A Delsarte–Yudin test of a Reed–Solomon code of length 10 and dimension 3 over GF(11) as a ground state of 1/(r² + 1) on S⁹⁹

N = 1331 classical particles lie on the unit sphere in ℝ¹⁰⁰, and r is the chord between two. The energy E sums 1/(r² + 1) over all 885115 pairs, and E₀ is its minimum. The candidate is the values of all polynomials of degree below 3 over GF(11) at 10 fixed points, with each symbol replaced by a vertex of a regular simplex in ℝ¹⁰ centred at 0 and the whole vector normalized.

Bounds are rounded outwards (lower ones down, upper ones up). Unlike other decimals, differences from a bound (also as percentages) use its printed value.

Words that differ in w places have the inner product 1 − (11/100)w. Any 3 symbols determine a word, so inclusion–exclusion counts its partners as 450 at w = 8, 300 at w = 9, 580 at w = 10.

With t = x·y = 1 − r²/2, a pair has f(t) = 1/(3 − 2t). The zonal polynomials of S⁹⁹ are P₁ = t, P₂ = (100t² − 1)/99, P₃ = (34t³ − t)/33, P₄ = (3536t⁴ − 204t² + 1)/3333, P₅ = (11024t⁵ − 1040t³ + 15t)/9999, … Decimals are calculated from unrounded values, and then rounded.
t | partners n | f | P₂ | P₃ | P₄ | P₅
−1/10 | 580 | 5/16 | 0 | 1/500 | −13/63125 | −18/315625
1/100 | 300 | 50/149 | −1/100 | −151/500000 | 1837/6250000 | 1.4898×10⁻⁵
3/25 | 450 | 25/69 | 1/225 | −29/15625 | −0.00036135 | 2.7722×10⁻⁵
So E/N = ½ Σ n f = 6099575/27416. The candidate's structure factors S_k = 1 + Σ n P_k are S₁ = 0, S₂ = 0, S₃ = 6171/5000, S₄ = 0.80612, S₅ = 0.98387, so it's a 2-design. Any configuration's S_k are sums of squares, and for h = Σ c_k P_k,
2E/N = 1331c₀ − h(1) + Σ n (f − h) + Σ_(k≥1) c_k S_k.
A bound needs h ≤ f and c₁, c₂, … ≥ 0.

Interpolating f at its own −1/10, −1/10, 1/100, 1/100, 3/25, 3/25 gives Newton coefficients 5/16, 25/128, 625/4768, 15625/177608, 0.06374974, 0.046195464, and h = 0.33483434 + 0.22519156 P₁ + 0.1504621 P₂ + 0.10005952 P₃ + 0.062702503 P₄ + 0.041900258 P₅. It proves E₀/N ≥ 222.3746, and misses the candidate by (c₃S₃ + c₄S₄ + c₅S₅)/2 ≈ 0.108.

In an ideal 3-design, the 1330 partners would have Σt = −1, Σt² = 1231/100, Σt³ = −1. Gauss quadrature puts them at the roots of 41000t² + 3300t − 377, that is at −0.1442, 0.0637, with weights 412.46, 917.54. Let h touch f nearby. The divided differences of f at −1/7, −1/7, 1/10, 1/10 are
order 0: 7/23, 7/23, 5/14, 5/14
order 1: 98/529, 5/23, 25/98
order 2: 70/529, 25/161
order 3: 50/529
Newton's products expand as
t + 1/7 = 1/7 + P₁
(t + 1/7)² = 149/4900 + (2/7) P₁ + (99/100) P₂
(t + 1/7)²(t − 1/10) = −9/49000 + (177/8330) P₁ + (1287/7000) P₂ + (33/34) P₃
So h = 173577/518420 + (99179/440657) P₁ + (10989/74060) P₂ + (825/8993) P₃. The slack f − h = (50/529)(t + 1/7)²(t − 1/10)²/(3/2 − t) is nonnegative on [−1, 1). Hence E₀/N ≥ (1331c₀ − h(1))/2 = (1331 × 173577/518420 − 20737/25921)/2, and
222.4222 ≤ E₀/N ≤ 222.4824.

These bounds differ by 0.0602, which is 33% of the 0.183 saved over random positions. Of the slack, 2.1% comes from t = −1/10, 3.0% from t = 1/100, 0.7% from t = 3/25 and 94.2% from S₃.

Lower degrees give 221.55 (degree 1, contacts at −0.001) and 222.10 (degree 2, contacts at −1, 0.009).